The saturation field of a spin-(1, ½, ½, ½) Heisenberg strip with four sites, one triangle and one hexagon per cell

Each cell n ∈ ℤ has spins aₙ, bₙ, cₙ and dₙ of lengths 1, ½, ½ and ½ (ħ = 1), and

H = H₀ − h Sᶻ_total, with H₀ = Σₙ [0.5 (aₙ·bₙ + dₙ·cₙ₊₁) − aₙ·dₙ − aₙ·aₙ₊₁ − bₙ·aₙ₊₁ − cₙ·bₙ₊₁].

Bracket h_sat, the least h at which the polarized state is a ground state.

Bounds are rounded outwards (lower ones down, upper ones up), but values after ≈ are rounded to the nearest.

The polarized state has ⟨H₀⟩ = 0.5 × 1/2 − 2 × 1/2 − 1 − 1/4 + 0.5 × 1/4 = −1.875 per cell. A magnon (one spin lowered by a step) of momentum k costs an eigenvalue of h + T, where the Hermitian matrix T has

T_aa = 2.75 − 2 cos k, T_bb = 1, T_cc = 0.25, T_dd = 0.75, T_ab = √2 (0.25 − 0.5 e^(−ik)), T_ac = 0, T_ad = −0.5√2, T_bc = −0.5 e^(−ik), T_bd = 0, T_cd = 0.25 e^(−ik).

With u = cos k, det(h + T) = h⁴ − 2uh³ + 4.75h³ − 3.5uh² + 5.25h² − 1.25uh + (35/32)h + 0.5u³ − 0.125u² − 0.1875u − 0.1875. This is h(h + 1.25)(h² + 1.5h − 0.125) at k = 0 and h⁴ + 6.75h³ + 8.75h² + (75/32)h − 0.625 at k = π. Over all k, the largest root in h occurs at k ≈ 0.235π. Below it a magnon lowers the energy, so h_sat ≥ h₁ ≈ 0.214008.

For each spin let ν = s − Sᶻ and β = S⁺/√(2s). Then, summing the quadratic form over sites, H = const + β†(h + T)β + V, with

V = Σₙ [0.5 [ν(aₙ)ν(bₙ) + ν(dₙ)ν(cₙ₊₁)] − ν(aₙ)ν(dₙ) − ν(aₙ)ν(aₙ₊₁) − ν(bₙ)ν(aₙ₊₁) − ν(cₙ)ν(bₙ₊₁) + (h + 2.75) ν(aₙ)(ν(aₙ) − 1)/2].

Magnons attract through ν(aₙ)ν(dₙ), ν(aₙ)ν(aₙ₊₁), ν(bₙ)ν(aₙ₊₁) and ν(cₙ)ν(bₙ₊₁), so h₁ might not suffice.

From above, H is the sum of the translates of

K = (1/4) (a₁·b₁ + a₂·b₂) − a₁·d₁ − a₁·a₂ − b₁·a₂ − c₁·b₂ + (1/2) d₁·c₂ − h[(1/2) (aᶻ₁ + aᶻ₂ + bᶻ₁ + bᶻ₂ + cᶻ₁ + cᶻ₂) + dᶻ₁],

whose polarized state lies below all its states with 1, 2, 3 and 4 magnons beyond h ≈ 0.643, 0.516, 0.415 and 0.300 respectively (no larger number needs more than the highest of these), so h_sat ≤ 0.643. Adding to K the best terms that cancel between translates gives 0.21401.

So 0.21400 ≤ h_sat ≤ 0.21401, which is within 0.00001 of h₁. The upper bound comes from K with the best terms added, by a separate certificate that is not printed.

With coupling g on aₙ·bₙ + dₙ·cₙ₊₁:

g | h₁ | reached at | best upper bound on c₁…c₃
0.25 | 0.0212 | k ≈ 0.162π | 0.0212
0.75 | 0.4375 | k ≈ 0.242π | 0.4375
1 | 0.6837 | k = π | 0.6838
1.5 | 1.2488 | k = π | 1.2488
2 | 1.8447 | k = π | 1.8467